Bounds on the spin states of a dimer of σ-, π- and δ-bonded ions with 11 electrons

The cluster has eight orbitals and 11 electrons, with model parameters in eV:
- ions A and B: orbitals σ, π, π′ and δ at ε = 0, with σ raised by 0.3; U = 2.5, J = 0.5
Each atom has Σ εᵢnᵢ + U Σ nᵢ↑nᵢ↓, plus Kanamori's (U − 5J/2)nᵢnⱼ − 2J Sᵢ·Sⱼ + J(c†ᵢ↑c†ᵢ↓cⱼ↓cⱼ↑ + h.c.) for each pair of its orbitals. The hopping −t Σσ (c†ᵢσ cⱼσ + h.c.) has t = 1.2 for A(σ)–B(σ); t = 0.6 for A(π)–B(π) and A(π′)–B(π′); t = 0.15 for A(δ)–B(δ).

E(S) is this finite model's lowest energy with total spin S, measured from 34.6 eV, the rounded minimum without hopping. Which spin is lowest, and how much of the Hilbert space does a proof need?

Bounds are rounded outwards (lower ones down, upper ones up). Unless stated otherwise, differences and percentages come from the printed numbers.

Write n(s) for an atom with n electrons and spin s. The atomic multiplets used below are
- A and B: 4(2) at 6.3; 4(1) at 8.217 and 8.3; 4(0) at 9.217; 5(3/2) at 13.3 and 13.6; 5(1/2) at 14.654 and 14.8; 6(1) at 21.3 and 21.6; 6(0) at 22.121, 22.3 and 22.6; 7(1/2) at 30.3 and 30.6

Sort the states of spin S into classes by the multiplet on each atom, merging classes that differ by a symmetry of the bond pattern. If a state's parts have lengths xₖ, then ⟨H⟩ ≥ Σ fₖxₖ² − 2Σ τₖₗxₖxₗ, where fₖ is class k's atomic energy and τₖₗ, for l < k, is the norm of the hopping between two classes. So this comparison matrix's lowest eigenvalue bounds E(S) from below. H also conserves the parity of the electron count in each of {A(σ), B(σ)}, {A(π), B(π)}, {A(π′), B(π′)} and {A(δ), B(δ)}, so each parity sector can have its own matrix, and E(S) is at least the least of their bounds. Numerically a lowest state lies in (even, odd, even, even) for S = 1/2, (even, odd, odd, odd) for S = 3/2 and (odd, odd, odd, even) for S = 5/2. There the matrix has 31 classes for S = 1/2, 14 classes for S = 3/2 and three classes for S = 5/2, of which the table lists the main ones. Hopping within a class lowers f by the amount shown.

class | A B | f | τ to earlier rows, S = 1/2 | τ to earlier rows, S = 3/2 | τ to earlier rows, S = 5/2 | x² at the bound, S = 3/2 | true weight
1 | 6(1) 5(3/2) | 0 | 0.200 within | 0.618 within | no such state | 0.360 | 0.446
2 | 6(1) 5(3/2) | 21.3 + 13.6 − 34.6 = 0.3 | no such state | no such state | – | – | –
3 | 6(1) 5(3/2) | 21.6 + 13.3 − 34.6 = 0.3 | no such state | no such state | 0.849 to 2, 1.20 within | – | –
4 | 6(0) 5(3/2) | 1 | no such state | – | no such state | 0.098 | 0.094
5 | 6(0) 5(3/2) | 1.121 | no such state | – | no such state | 0.044 | 0.042
6 | 6(1) 5(1/2) | 1.5 | 0.803 to 1, 0.300 within | 0.636 to 1, 0.862 to 4, 0.505 within | no such state | 0.164 | 0.105
7 | 6(1) 5(1/2) | 1.654 | 1.24 to 1, 0.440 to 6, 0.0290 within | 0.984 to 1, 0.762 to 4, 0.833 to 5, 0.880 to 6, 0.0894 within | no such state | 0.154 | 0.169
8 | 7(1/2) 4(2) | 2 | no such state | 0.528 to 1, 0.681 to 4, 1.23 to 5 | no such state | 0.038 | 0.042
9 | 7(1/2) 4(2) | 2.3 | no such state | no such state | 1.20 to 2, 0.849 to 3 | – | –
10 | 6(0) 5(1/2) | 2.5 | 0.749 to 6, 0.762 to 7, 0.665 within | no such state | no such state | – | –
11 | 6(0) 5(1/2) | 2.654 | 1.32 to 6, 0.0770 to 7, 0.762 to 10, 0.0579 within | no such state | no such state | – | –
12 | 7(1/2) 4(1) | 4 | 0.505 to 1, 0.349 to 6, 0.605 to 10 | 0.548 to 1, 0.424 to 4, 0.952 to 5, 0.853 to 6 | no such state | 0.027 | 0.009
13 | 7(1/2) 4(1) | 4.217 | 1.21 to 1, 0.426 to 6, 0.280 to 7, 0.738 to 10, 0.745 to 11 | 0.953 to 1, 0.738 to 4, 0.0983 to 5, 0.853 to 6, 0.866 to 7 | no such state | 0.056 | 0.058
14 | 7(1/2) 4(0) | 5.217 | 1.28 to 6, 0.745 to 7, 0.738 to 10, 0.561 to 11 | no such state | no such state | – | –
the rest | … | … | … | … | … | 0.059 | 0.035

With their entries unrounded, the whole matrices' lowest eigenvalues are at least −2.926, −2.624 and −1.777. Next, keep all states below a cut in f. Alone they give an upper bound. Keeping their coupling to the rest, whose own block is replaced by floors from its comparison matrix, gives a lower bound. For S = 3/2 the cuts keep 54, 320, 496 and 504 of 504 states. The last row is a verified diagonalization, and the others took 6.0 s in all.

method | E(1/2) | E(3/2) | E(5/2)
classes by charge alone | ≥ −2.322 | ≥ −2.584 | ≥ −1.894
classes by multiplet | ≥ −3.235 | ≥ −2.847 | ≥ −1.777
classes by multiplet and parity | ≥ −2.926 | ≥ −2.624 | ≥ −1.777
cut at 1 eV | [−2.926, −0.308] | [−2.624, −0.792] | [−1.777, −1.339]
cut at 3 eV | [−2.585, −1.179] | [−2.134, −1.457] | [−1.777, −1.776]
cut at 6 eV | [−2.022, −1.943] | [−2.098, −2.070] | [−1.777, −1.776]
cut at 10 eV | [−2.019, −1.996] | [−2.098, −2.097] | [−1.777, −1.776]
all states | [−2.0189, −2.0188] | [−2.0978, −2.0977] | [−1.7766, −1.7765]

For S = 3/2 the multiplet bound in the sector shown misses the last row's upper end by 0.5263 eV, or 25% of |E(3/2)|, which measures the gain from hopping. Making the true state's couplings between classes all negative accounts for 11% of the unrounded slack; that part is interference around loops of classes. Finer classes needn't help: for S = 1/2 and 3/2, splitting the charge classes by multiplet lowers the bound. The ground state is a quartet, and the doublet is 78.8 to 79.0 meV higher. Given its upper bound, the rows down to the cut at 6 eV already exclude the other spins shown. Comparing the bounds by multiplet and parity with each other would wrongly favour S = 1/2.

With every hopping scaled, the bound by multiplet and parity and a numerical eigenvector give these brackets.

factor | E(1/2) | E(3/2) | E(5/2) | width/|E(3/2)|
0.25 | [−0.217, −0.185] | [−0.265, −0.236] | [−0.2524, −0.2466] | 12%
0.5 | [−0.775, −0.609] | [−0.840, −0.682] | [−0.66792, −0.66791] | 23%
1.5 | [−5.503, −3.789] | [−4.668, −3.774] | [−2.93061, −2.93060] | 24%
2 | [−8.191, −5.700] | [−6.811, −5.533] | [−4.10335, −4.10334] | 23%